Bounds from concavity in the ionic Hubbard model on a chain with triangles and five sites per cell at n = 1

Spin-½ electrons move on an infinite one-dimensional lattice with sites A, B, C, D and E in each cell. Each cell's bonds, with the far end's cell offset in brackets, are of four types:
  α: A–C, C–E
  β: A–D, D–E
  γ: A–E
  δ: B–D, B–D(1)
Coordination numbers are 3 for A and E, 2 for B and C, and 4 for D.

  H = −Σ_bonds t T_ij + Σ_sites [U d_i + ε n_i],

with T_ij = Σ_σ (c†_iσ c_jσ + h.c.), n_i = n_i↑ + n_i↓ and d_i = n_i↑ n_i↓. Here t = 1 and U = 12; ε = −1 on A and E; ε = 1 on B, C and D. There is n = 1 electron per site, and e is the ground-state energy per site. Let x = 1 be the size of ε. What do energy bounds at other values of x prove about w = ⟨∂H/∂x⟩ per site, in any ground state at x = 1?

Bounds on e and w are rounded outwards (lower ones down, upper ones up). Gaps come from the printed numbers.

Here w = −0.4⟨n_i on A and E⟩ + 0.2⟨n_i on B⟩ + 0.2⟨n_i on C⟩ + 0.2⟨n_i on D⟩, averaged over equivalent terms. The ground state at x = 1 is a trial state at any other x, so e(x) ≤ e(1) + (x − 1)w. A lower bound at a larger x therefore limits w from below, and one at a smaller x from above.

Lower bounds come from Anderson's argument. In a symmetry-averaged state equivalent terms have equal means, so one cell of H − μ Σ n_i has the same mean as any cluster operator h with the same total coefficient for each type of term. That mean is at least the lowest level of h over all particle numbers, or the sum of these if several clusters share h. The equivalent sites are A ~ E. The coefficients are optimized on the sites A0 C0 D0 E0 (I) and B0 D0 B1 D1 (II), and then on B0 D0 A1 B1 C1 D1 E1 D2, there with T_ij and S_i·S_j allowed on further pairs (S_i the spin at i), in 4 s a point. Sites are named by position, so B1 is site B of cell 1. Upper bounds are from matrix-product states of bond dimension up to 56. The gap between the two is given relative to the energy that the upper bound gains over uncorrelated sites, filled at random so as to minimize just the on-site terms.

At x = 1, with sites numbered from 1 as listed, the coefficients on four sites, at μ = 6.11, round to
  h on I = −2(T_12 + T_24)/2 − 2(T_13 + T_34)/2 − T_14 + 24(d_1 + d_4)/2 + 12 d_2 + 4.43 d_3 − 14.22(n_1 + n_4)/2 − 5.11 n_2 − 2.85 n_3.
  h on II = −0.63 T_12 − 0.99 T_14 − 0.38 T_34 + 11.41 d_1 + 0.59 d_3 + 0.66 d_2 + 6.91 d_4 − 5.11 n_1 + 0.04 n_2 − 2.3 n_4.
With 0, 1, 2, … electrons the lowest levels are about 0.00, −8.96, −16.30, −20.52, −23.339, −21.74, −17.32, −11.43, −3.93 on I; 0.00, −5.49, −7.969, −8.006, −8.001, −7.35, −6.60, −1.98, 4.83 on II. The proved minima give e ≥ [−23.3388 − 8.0060 + 6.11 × 5]/5 ≥ −0.1590. A separate certificate, not shown, has less rounded coefficients, and its own minima over all particle numbers give −0.1581.

At x = 2, the coefficients on four sites, at μ = 6.4, round to
  h on I = −2(T_12 + T_24)/2 − 2(T_13 + T_34)/2 − T_14 + 24(d_1 + d_4)/2 + 12 d_2 + 4 d_3 − 16.8(n_1 + n_4)/2 − 4.4 n_2 − 3.09 n_3.
  h on II = −0.67 T_12 − 0.97 T_14 − 0.36 T_34 + 10.88 d_1 + 1.12 d_3 + 1.7 d_2 + 6.3 d_4 − 4.33 n_1 − 0.07 n_3 − 0.02 n_2 − 1.29 n_4.
The levels are about 0.00, −10.04, −18.34, −22.25, −25.536, −24.65, −21.17, −16.57, −8.58 on I; 0.00, −4.70, −6.27, −6.360, −6.359, −5.24, −3.53, 1.49, 8.58 on II. The proved minima give e ≥ [−25.5356 − 6.3599 + 6.4 × 5]/5 = 0.0209. A separate certificate with less rounded coefficients gives 0.0211.

The table's other lower bounds, including all those on 8 sites, come from separate certificates that are not shown. Unless stated otherwise, what follows uses the better lower bound in each row.
x | lower bound, 4 sites | lower bound, 8 sites | upper bound | uncorrelated sites | gap
0 | −0.3488 | −0.2528 | – | – | –
0.25 | −0.3000 | −0.2041 | – | – | –
0.5 | −0.2520 | −0.1559 | −0.1521 | 0.1000 | 1.5%
0.75 | −0.2047 | −0.1083 | – | – | –
1 | −0.1581 | −0.0613 | −0.0575 | 0.2000 | 1.5%
1.5 | −0.0670 | 0.0306 | – | – | –
2 | 0.0211 | 0.1190 | 0.1230 | 0.4000 | 1.4%
3 | 0.1844 | 0.2810 | – | – | –
4 | 0.3154 | 0.4091 | – | – | –

The chords from x = 1 are:
  to 0: w ≤ (−0.0575 + 0.2528) ≤ 0.196
  to 0.25: w ≤ (−0.0575 + 0.2041)/0.75 ≤ 0.196
  to 0.5: w ≤ (−0.0575 + 0.1559)/0.5 ≤ 0.197
  to 0.75: w ≤ (−0.0575 + 0.1083)/0.25 ≤ 0.204
  to 1.5: w ≥ (0.0306 + 0.0575)/0.5 ≥ 0.176
  to 2: w ≥ (0.1190 + 0.0575) ≥ 0.176
  to 3: w ≥ (0.2810 + 0.0575)/2 ≥ 0.169
  to 4: w ≥ (0.4091 + 0.0575)/3 ≥ 0.155
So 0.176 ≤ w ≤ 0.196, from x = 2 and 0. The trial state has 0.187 (uncertified). With four sites the range is 0.124 to 0.292. The short chord to 0.75 is not the best, and over so small a step the gap 0.0038 amounts to 0.015 in w.

At x = 0.5 the best chords go to 1.5 and 0: w ≥ (0.0306 + 0.1521) ≥ 0.182 and w ≤ (−0.1521 + 0.2528)/0.5 ≤ 0.202, against 0.192 in the trial state.
At x = 2 the best chords go to 3 and 1: w ≥ (0.2810 − 0.1230) ≥ 0.158 and w ≤ (0.1230 + 0.0613) ≤ 0.185, against 0.173 in the trial state.
These two ranges overlap, so they do not prove that w changes at all. Concavity also fills in the table: e(1.25) is at least the average of −0.0613 and 0.0306, so at least −0.0154, and at most −0.0575 + 0.25 × (0.196) ≤ −0.0085.